The two lowest ³Pᵉ levels of O⁶⁺, with all forces screened at κ = 0.6

Two electrons move in continuous space around a fixed nucleus of charge 8. In atomic units,
H = p₁²/2 + p₂²/2 − 8exp(−0.6r₁)/r₁ − 8exp(−0.6r₂)/r₂ + exp(−0.6r₁₂)/r₁₂.
The ³Pᵉ sector has L = 1, even parity and antisymmetry in the positions of 1 and 2. It has no s orbitals, so its continuum starts at E∞, the screened 2p energy of O⁷⁺. Enclose its lowest levels E₁ ≤ E₂, relative to the binding energies Bₖ = E∞ − Eₖ, taking the bound on E₃ from a homotopy.

Bounds and the final ranges are rounded outwards (lower ends down, upper ends up). Gaps and shortfalls come from the printed numbers, unless stated otherwise.

The start. Dropping exp(−0.6r₁₂)/r₁₂ leaves H(0), two electrons in −8exp(−0.6r)/r. Counting nodes in interval arithmetic gives −3.998872130 ≤ E∞ ≤ −3.998872129. Every other orbital with l ≥ 1 lies above −0.51, and twice that exceeds E∞, so below E∞ one electron stays in 2p. Screening raises a level by between 0 and 4.8:
orbital | Coulomb | screened ≥ | Coulomb + 4.8
2p | −8.0000 | −3.9989 | −3.2000
3p | −3.5556 | −0.5075 | 1.2444
There is no 4p level below −0.009.
Adding E∞, the lowest ³Pᵉ levels of H(0) are at least −7.9978 (2p²), −4.5064 (2p3p) and −4.0079 (all the rest).

The homotopy. H(t) = H(0) + t exp(−0.6r₁₂)/r₁₂ increases with t, so E₃ ≥ −4.0079, which is H(0)'s bound, holds at t = 1 too, with no intermediate step.

Temple and Lehmann. Take the bound on E₃ as ρ = −4.0079. No level lies between E₂ and ρ, so (H − E₂)(H + 4.0079) ≥ 0. Any ψ with ⟨H⟩ < −4.0079 and variance σ² then gives E₂ ≥ ⟨H⟩ − σ²/(−4.0079 − ⟨H⟩). Temple's bound uses the second Rayleigh–Ritz function, and Lehmann's the function that maximizes the right-hand side, among
ψ = AP(Ω) exp(−4r₁ − 1.8r₂) + AP(Ω − 2) exp(−6r₁ − 6r₂) − (1 ↔ 2),
where wⱼ = xⱼ + iyⱼ, A = w₁z₂ − z₁w₂, and each P(n) is any polynomial of degree n in r₁, r₂, r₁₂ (absent for n < 0). The table gives the Ritz upper bound, that function's variance, the two lower bounds, and the gap from Lehmann to Ritz.
Ω | terms | Ritz | σ² | Temple | Lehmann | gap/B₂ | seconds
1 | 4 | −4.25 | 0.214 | −5.14 | −4.90 | 2.4 | 0.08
2 | 11 | −4.26 | 0.118 | −4.73 | −4.47 | 0.76 | 0.2
3 | 23 | −4.2748 | 0.00491 | −4.294 | −4.287 | 0.044 | 0.3
4 | 42 | −4.275074 | 0.00121 | −4.2797 | −4.2765 | 0.0052 | 0.5
5 | 69 | −4.275138 | 1.22e-4 | −4.27560 | −4.27528 | 5.1e-4 | 2
6 | 106 | −4.2751432 | 1.36e-5 | −4.275195 | −4.275156 | 4.6e-5 | 3
7 | 154 | −4.27514386 | 1.83e-6 | −4.2751508 | −4.2751454 | 5.6e-6 | 5
Interval arithmetic certifies −4.2751454 ≤ E₂ ≤ −4.27514386, and the upper bound gives the scale B₂ ≈ 0.2763.

A certificate of 9 terms:
ψ = (1 − 1.38r₂ + 0.404r₂² − 0.0569r₁² − 0.0122r₂r₁₂ − 0.0756r₂³ − 0.0218r₁²r₂²) A exp(−4r₁ − 1.8r₂) + (0.543 + 2.87r₂r₁₂) A exp(−6r₁ − 6r₂) − (1 ↔ 2)
has ⟨H⟩ ≈ −4.2745 and σ² ≈ 0.00694. Subtracting 0.00694/0.2666 gives E₂ ≥ −4.301, which is 0.094 B₂ short of the upper bound. Refitting without each term in turn, with unrounded coefficients, multiplies the shortfall by 40, 18, 4.0, 2.3, 1.4, 3.0, 3.5, 5.5, 5.9.

Where the slack in E₂ is. By quadrature, each range of the larger distance holds these shares of the Ritz function's probability and variance:
max(r₁, r₂) | probability at Ω = 6 | σ² at Ω = 2 | σ² at Ω = 6
below 0.2 | < 0.1% | 16.1% | 30.4%
0.2 to 0.8 | 7.5% | 61.2% | 38.5%
0.8 to 2 | 29.3% | 13.2% | 16.0%
2 to 6 | 62.9% | 9.5% | 11.3%
above 6 | 0.3% | < 0.1% | 3.8%

Level 1. The lower bound on E₂, rounded down, now serves as ρ = −4.28, with
ψ = AP(Ω) exp(−4r₁ − 4r₂) + AP(Ω − 2) exp(−8.8r₁ − 8.8r₂) − (1 ↔ 2).
Ω | terms | Ritz | σ² | Temple | Lehmann | gap/B₁ | seconds
0 | 1 | −7.11 | 0.880 | −7.43 | −7.43 | 0.098 | 0.04
1 | 3 | −7.230 | 0.296 | −7.34 | −7.274 | 0.014 | 0.1
2 | 8 | −7.24786 | 0.0132 | −7.2524 | −7.2493 | 4.4e-4 | 0.3
3 | 16 | −7.24831 | 0.00168 | −7.24888 | −7.24852 | 6.5e-5 | 0.4
5 | 47 | −7.2483541 | 2.09e-5 | −7.2483612 | −7.2483579 | 1.2e-6 | 1
So −7.2483579 ≤ E₁ ≤ −7.2483541, and the upper bound gives the scale B₁ ≈ 3.249.

A certificate of 8 terms:
ψ = (1 + 0.11r₂ + 0.21r₁₂ + 0.5r₂² − 0.16r₁r₂ − 0.059r₁₂² + 0.081r₂³ + 0.11r₁r₂r₁₂) A exp(−4r₁ − 4r₂) − (1 ↔ 2)
has ⟨H⟩ ≈ −7.247992 and σ² ≈ 0.00230. Subtracting 0.00230/2.967992 gives E₁ ≥ −7.24877, which is 1.3e-4 B₁ short of the upper bound. Refitted without each term in turn, the shortfall grows by factors of 850, 1.9, 49, 9.5, 3.8, 7.1, 1.4, 4.9.

What mattered for E₁. With the space at Ω = 3 restricted in one way at a time, the unrounded bounds lie this far from the unrounded Ritz value at Ω = 5, in units of B₁:
restriction | terms | Ritz above | Lehmann below
full space | 16 | 1.3e-5 | 5.0e-5
without exp(−8.8r₁ − 8.8r₂) | 13 | 1.9e-5 | 5.8e-5
no r₁₂ in P | 8 | 0.0019 | 0.012
even powers of r₁₂ in P | 10 | 3.6e-4 | 0.0056
P linear in r₁₂ | 13 | 4.5e-5 | 5.3e-4
P quadratic in r₁₂ | 15 | 1.5e-5 | 7.9e-5

What follows. One unit of energy is about 27.211 eV, and the approximate values come from the lower ends. The last 2 columns show how far each lower bound falls short of the best upper one, divided by that level's scale.
k | Bₖ | ≈ Bₖ in eV | H(0) | Lehmann
1 | 3.2494819 to 3.2494858 | 88.4 | 0.23 | 1.2e-6
2 | 0.27627173 to 0.27627328 | 7.52 | 0.84 | 5.6e-6
Any third ³Pᵉ level is bound by at most 0.0091.